Temple's bound for H₈⁷⁺ as a piece of the diamond lattice

Nuclei 1–8, each of charge 1, are fixed at (0,3,1), (1,0,2), (1,2,0), (1,4,2), (2,1,1), (3,2,2), (4,1,3) and (4,3,1), in units of 2.5/√3. An electron in ℝ³, at distances r₁, …, r₈ from them, has H = −½Δ − 1/r₁ − … − 1/r₈ in atomic units. We enclose its ground energy E from a trial function's mean ⟨H⟩ and variance σ².

Bounds are rounded outwards (lower ones down, upper ones up), and gaps come from the printed numbers. Each basis's ⟨H⟩ and Eckart's numerator are rounded up, and ρ and Eckart's denominator down.

The point group is C₁, and no two sites are equivalent. The distances, which the sums use unrounded, are
site | to 1 | to 2 | to 3 | to 4 | to 5 | to 6 | to 7 | to 8 | others' charge/distance, summed | ⟨H⟩ in its 1s orbital
1 | 0 | 4.79 | 2.5 | 2.5 | 4.08 | 4.79 | 7.07 | 5.77 | 1.78 | −2.26
2 | 4.79 | 0 | 4.08 | 5.77 | 2.5 | 4.08 | 4.79 | 6.29 | 1.64 | −2.13
3 | 2.5 | 4.08 | 0 | 4.08 | 2.5 | 4.08 | 6.29 | 4.79 | 1.90 | −2.38
4 | 2.5 | 5.77 | 4.08 | 0 | 4.79 | 4.08 | 6.29 | 4.79 | 1.64 | −2.13
5 | 4.08 | 2.5 | 2.5 | 4.79 | 0 | 2.5 | 4.08 | 4.08 | 2.14 | −2.61
6 | 4.79 | 4.08 | 4.08 | 4.08 | 2.5 | 0 | 2.5 | 2.5 | 2.14 | −2.61
7 | 7.07 | 4.79 | 6.29 | 6.29 | 4.08 | 2.5 | 0 | 4.08 | 1.56 | −2.05
8 | 5.77 | 6.29 | 4.79 | 4.79 | 4.08 | 2.5 | 4.08 | 0 | 1.64 | −2.13

If ρ is at most the next level, then ⟨(H−E)(H−ρ)⟩ ≥ 0, so E ≥ ⟨H⟩ − σ²/(ρ − ⟨H⟩) once ⟨H⟩ < ρ. Birman–Schwinger with N Sturmian shells on each of the 8 sites and a bounded tail certifies these floors under the first three levels:
N | lowest | second | third | time
2 | −5.57 | −5.57 | −5.56 | 90 ms
4 | −3.16 | −3.07 | −3.03 | 0.2 s
6 | −2.83 | −2.62 | −2.53 | 1.0 s
7 | −2.801 | −2.569 | −2.463 | 2.3 s
So take ρ = −2.57.

As a first trial function u, add up
e^(−0.6r₁²);
e^(−0.6r₂²);
3e^(−0.6r₃²);
e^(−0.08r₅²) + 10e^(−0.6r₅²);
2e^(−0.08r₆²) + 9e^(−0.6r₆²);
−e^(−0.08r₇²) + e^(−0.6r₇²);
e^(−0.6r₈²).
With T = −½Δ and V = T − H, normalized u has ⟨T⟩ = 0.388, ⟨V⟩ = 3.063, ‖Tu‖² = 0.439, 2⟨Tu,Vu⟩ = 3.009 and ⟨V²⟩ = 10.126. So ⟨H⟩ is in [−2.675, −2.674] and σ² = ‖Hu‖² − ⟨H⟩² ≈ 0.439 − 3.009 + 10.126 − 7.154, from unrounded integrals, is at most 0.402, which gives E ≥ −2.675 − 0.402/0.104 ≥ −6.55.

Now give each site Gaussians with exponents 0.015×2.5ʲ, j = 0–31 for s, 1–10 for p, 1–6 for d and 2–4 for f; the interval integrals take 114 s. Temple uses the Ritz vector, and Lehmann's bound is Temple's maximized over the basis, which grows in j or in angular momentum, whichever gives the smaller σ². The split is the percentage of σ² within 0.15 of a site, from 0.15 to 1.5, and beyond 1.5 (uncertified).
basis | size | ⟨H⟩ | σ² ≤ | split | Temple | Lehmann | its gap/(−E)
s, j≤3 | 32 | −2.656 | 0.350 | 33/52/15 | −6.73 | −6.61 | 143%
s, j≤6 | 56 | −2.737 | 0.284 | 76/19/5 | −4.44 | −4.24 | 54%
s, j≤10 | 88 | −2.740 | 0.0885 | 59/25/16 | −3.27 | −3.24 | 18%
s, j≤15 | 128 | −2.740 | 0.0420 | 14/52/34 | −2.99 | −2.97 | 8.3%
sp, j≤15 | 368 | −2.7700 | 0.00762 | 69/16/15 | −2.809 | −2.807 | 1.3%
sp, j≤20 | 408 | −2.7700 | 0.00294 | 19/43/38 | −2.785 | −2.784 | 0.51%
spd, j≤20 | 648 | −2.77082 | 0.000760 | 69/19/12 | −2.7747 | −2.7745 | 0.13%
spd, j≤25 | 688 | −2.77082 | 0.000296 | 21/48/31 | −2.7723 | −2.7722 | 0.050%
spdf, j≤25 | 856 | −2.770861 | 0.000108 | 51/33/16 | −2.77140 | −2.77137 | 0.018%
spdf, j≤31 | 904 | −2.770861 | 5.74×10⁻⁵ | 9/61/30 | −2.77115 | −2.77113 | 0.0097%
In the last row Temple's bound is 5.74×10⁻⁵/0.201 ≈ 0.00029 under ⟨H⟩, and beats the Sturmian floor −2.801.

Raising the top exponent from 3.7 to 143 divides σ² by 3.2 and lifts Temple's bound by 1.2, while the unrounded ⟨H⟩ moves by 0.003. A missing cusp costs variance in proportion to (charge × ψ)² at the site. The best ψ has |ψ| = 0.061 at {1}, |ψ| = 0.074 at {2}, |ψ| = 0.16 at {3}, |ψ| = 0.030 at {4}, |ψ| = 0.41 at {5}, |ψ| = 0.36 at {6}, |ψ| = 0.049 at {7} and |ψ| = 0.065 at {8}, which, counting every site, predicts shares of 1%, 2%, 8%, <1%, 49%, 38%, 1% and 1%; within 0.15 of the sites, the row s, j≤6 has 1%, 2%, 6%, <1%, 48%, 41%, 1% and 1%.

Leaving out some of the 904 functions moves the two unrounded bounds as follows:
left out | ⟨H⟩ rises by | Lehmann falls by
j>10 | 1.3×10⁻⁵ | 0.22
exponents up to 0.0375 | 1.1×10⁻⁷ | 2.7×10⁻⁶
p | 0.0013 | 0.027
d | 0.00023 | 0.0042
f | 3.6×10⁻⁵ | 0.00077
those on {1} | 0.00056 | 0.0031
those on {2} | 0.00083 | 0.010
those on {3} | 0.0034 | 0.013
those on {4} | 0.00017 | 0.0016
those on {5} | 0.023 | 0.18
those on {6} | 0.017 | 0.048
those on {7} | 0.00038 | 0.0045
those on {8} | 0.00064 | 0.0064

The second level's floor from N = 4, −3.07, is under E itself and can't serve as ρ. With ρ = −2.62 from N = 6, Temple's last gap would be 0.00038 in place of 0.00029. Lehmann's method with two levels under ρ = −2.47 gives E ≥ −2.77104. Its floor for the second level, with the second Ritz value, puts that level in [−2.5197, −2.5185], which is [0.2511, 0.2526] above E. By Eckart's inequality, at most (⟨H⟩ − E)/(ρ − E) ≤ 0.00018/0.201 ≤ 0.00090 of the last Ritz vector's squared norm lies outside the true state. Altogether −2.77104 ≤ E ≤ −2.770861.